Moment hierarchy for the spin-2 Heisenberg model on a bond-depleted checkerboard lattice, J = (−1, 0.8)

Spins 2 sit on an infinite checkerboard lattice with 1/2 of its bonds removed. Its 2D cell has four sites (A1, A2, B1, B2), and B1(−1,−1) is B1 shifted by (−1,−1) cells. Each cell's six bonds form two symmetry classes:
class 1, J₁ = −1: A1–B1, A1–B1(−1,−1), A2–B2, A2–B2(1,−1) (making chains)
class 2, J₂ = 0.8: A1–A2, A1–A2(0,1) (making chains)
H = Σ J Sᵢ·Sⱼ counts each bond once, with ħ = 1. Bound the ground-state energy per site, e.

Bounds and proved ranges are rounded outwards (lower ends down, upper ends up), and a tiny safety margin can shift even round values. Gaps and percentages come from the printed numbers.

Let c₁, c₂ be the means of ⟨S·S⟩ over each class. Then e = −c₁ + 0.4 c₂. Adding angular momenta shows −c₁ ≥ −4 on a bond and 2c₂ ≥ −10 on a two-arm star (A1, A2, A2(0,1)). Multiplying by 1 and 0.2 and summing gives e ≥ −6.0000.

Any state bounds e from above. These repeat a unit along the given cell vectors, perhaps with commuting or disjoint gates on top, so that interval arithmetic can evaluate them on the infinite lattice.
optimized unit | repeated by | e ≤
four unentangled spins | (1,0) (0,1) | −5.6 + 10⁻⁶
four spins with 6 commuting gates exp(−iθSᶻSᶻ), one a bond, in local axes | (1,0) (0,1) | −5.6925
two 6-site clusters | (1,0) (0,3) | −5.6678
two 6-site clusters joined by four 2-site gates | (1,0) (0,3) | −5.7026

The matrix ⟨P†Q⟩ over any list of operators is positive semidefinite in every state. A ground state averaged over symmetries keeps its energy, so entries can be equated under translations and 4 point operations, and many vanish or coincide by spin symmetries and time reversal. Optimizing over the remaining entries, or moments, is a semidefinite program, whose dual certificate is verified in interval arithmetic. Lists are centred on A1 and B1, with 1 included, and reach is the sum of an operator's sites' distances from the centre, in bonds. For example, with A1, B1, A2 as sites 0 to 2, the matrix's real part, summed over components, includes
P \ Q | S₀ | S₁ | S₂ | iS₀×S₁ | iS₀×S₂
S₀ | 6 | c₁ | c₂ | −c₁ | −c₂
S₁ | c₁ | 6 | ⟨S₁·S₂⟩ | c₁ | 0
S₂ | c₂ | ⟨S₁·S₂⟩ | 6 | 0 | c₂
iS₀×S₁ | −c₁ | c₁ | 0 | 36 − c₁ − ⟨(S₀·S₁)²⟩ | 6⟨S₁·S₂⟩ − Re⟨(S₀·S₁)(S₀·S₂)⟩
iS₀×S₂ | −c₂ | 0 | c₂ | 6⟨S₁·S₂⟩ − Re⟨(S₀·S₁)(S₀·S₂)⟩ | 36 − c₂ − ⟨(S₀·S₂)²⟩

rung | operators added (how many at each centre) | moments | e ≥ | relative gap to −5.7026 | uncertified c₁, c₂ | seconds
1 | Sᵢ to reach 1 (5+3) | 7 | −8.4001 | 47% | 6.00, −6.00 | <0.1
2 | Sᵢ to reach 4 (55+45) | 151 | −8.4001 | 47% | 6.00, −6.00 | <0.1
3 | Sᵢ·Sⱼ on bonds to reach 5 (28+22) | 265 | −8.4001 | 47% | 6.00, −6.00 | <0.1
4 | Sᵢ×Sⱼ on bonds to reach 5 (28+22) | 479 | −5.7793 | 1.3% | 3.95, −4.56 | 0.2
5 | rank-2 SᵢSⱼ on bonds to reach 5 (28+22) | 479 | −5.7793 | 1.3% | 3.95, −4.56 | 0.2
6 | products of spins two steps apart to reach 2 (42+21) | 978 | −5.7400 | 0.66% | 3.95, −4.47 | 0.5
7 | three-spin products to reach 2 (24+4) | 1344 | −5.7360 | 0.59% | 3.95, −4.46 | 1
8 | Sᵢ to reach 7 (181+171); Sᵢ·Sⱼ on bonds to reach 7 (64+48); Sᵢ×Sⱼ on bonds to reach 7 (64+48); rank-2 SᵢSⱼ on bonds to reach 7 (64+48); three-spin products to reach 3 (56+28) | 4462 | −5.7266 | 0.42% | 3.95, −4.45 | 32
Rank 2 is the symmetric traceless part of the tensor product, and pairs two steps apart get all three products. Three-spin products live on connected triples, as Sᵢ(Sⱼ·Sₖ) and Sᵢ·(Sⱼ×Sₖ). The levels of a bond require −c₁ ≥ −4, but rungs 1, 2 and 3 have −6.00, −6.00 and −6.00. Rung 4 has −3.95. Here and below, a list inherits the bound of any list that it contains, where that is higher than its own solve gave.

Starting from rung 7's −5.7360, each group of operators is either dropped or extended by one shell, and the extensions' gains were used to choose rung 8:
operators | e ≥ if dropped | next reach (how many) | moments | e ≥ if extended
Sᵢ | −5.7773 | 5 (89+79) | 1790 | −5.7322
Sᵢ·Sⱼ on bonds | −5.7387 | 7 (64+48) | 1614 | −5.7359
Sᵢ×Sⱼ on bonds | −5.7830 | 7 (64+48) | 1884 | −5.7321
rank-2 SᵢSⱼ on bonds | −5.7360 | 7 (64+48) | 2154 | −5.7359
products of spins two steps apart | −5.7489 | 4 (108+81) | 2406 | −5.7345
three-spin products | −5.7400 | 3 (56+28) | 1786 | −5.7343
Dropping Sᵢ×Sⱼ on bonds costs most, 0.047 or 141% of that rung's gap.

Rung 8 raises the −6.0000 worked out above to −5.7266, with a separate certificate that isn't printed. So −5.7266 ≤ e ≤ −5.7026, which is 0.1026 to 0.1266 below the unentangled state's −5.6. Quantum Monte Carlo on 1024 sites at temperature 1/20 gives an uncertified −5.7163 ± 0.0013. Minimizing and maximizing a mean under rung 7 and e ≤ −5.7026 bounds it too.
symmetry-averaged mean | rung 8, uncertified | best trial state | proved range
c₁ | 3.947 | 3.942 | 3.864 to 3.993
c₂ | −4.450 | −4.403 | −4.595 to −4.275
S·S on A1–B2 (2 steps) | −4.074 | not run | −4.301 to −3.829
S·S on A1–A1(0,1) (2 steps) | 3.916 | not run | 3.637 to 3.997
S·S on A1–B1(−1,0) (3 steps) | 3.937 | not run | ≥ 3.618
S·S on A1–A2(1,0) (3 steps) | −3.870 | not run | −4.157 to −3.449
S·S on A1–A1(1,0) (4 steps) | 3.857 | not run | not run

At other values of the spin S, rung 7 and a state with commuting gates, its repeating unit and angles chosen afresh for each row, give these bounds, beside the rung's uncertified means, all divided by S²:
S | e/S² ≥ | e/S² ≤ | relative gap | c₁ | c₂ | S·S on A1–B2
1/2 | −1.5655 | −1.5068 | 3.9% | 0.94 | −1.56 | −1.10
1 | −1.4739 | −1.4483 | 1.8% | 0.97 | −1.25 | −1.05
3/2 | −1.4467 | −1.4313 | 1.1% | 0.98 | −1.16 | −1.03
5/2 | −1.4267 | −1.4183 | 0.59% | 0.99 | −1.09 | −1.02
3 | −1.4220 | −1.4152 | 0.48% | 0.99 | −1.08 | −1.02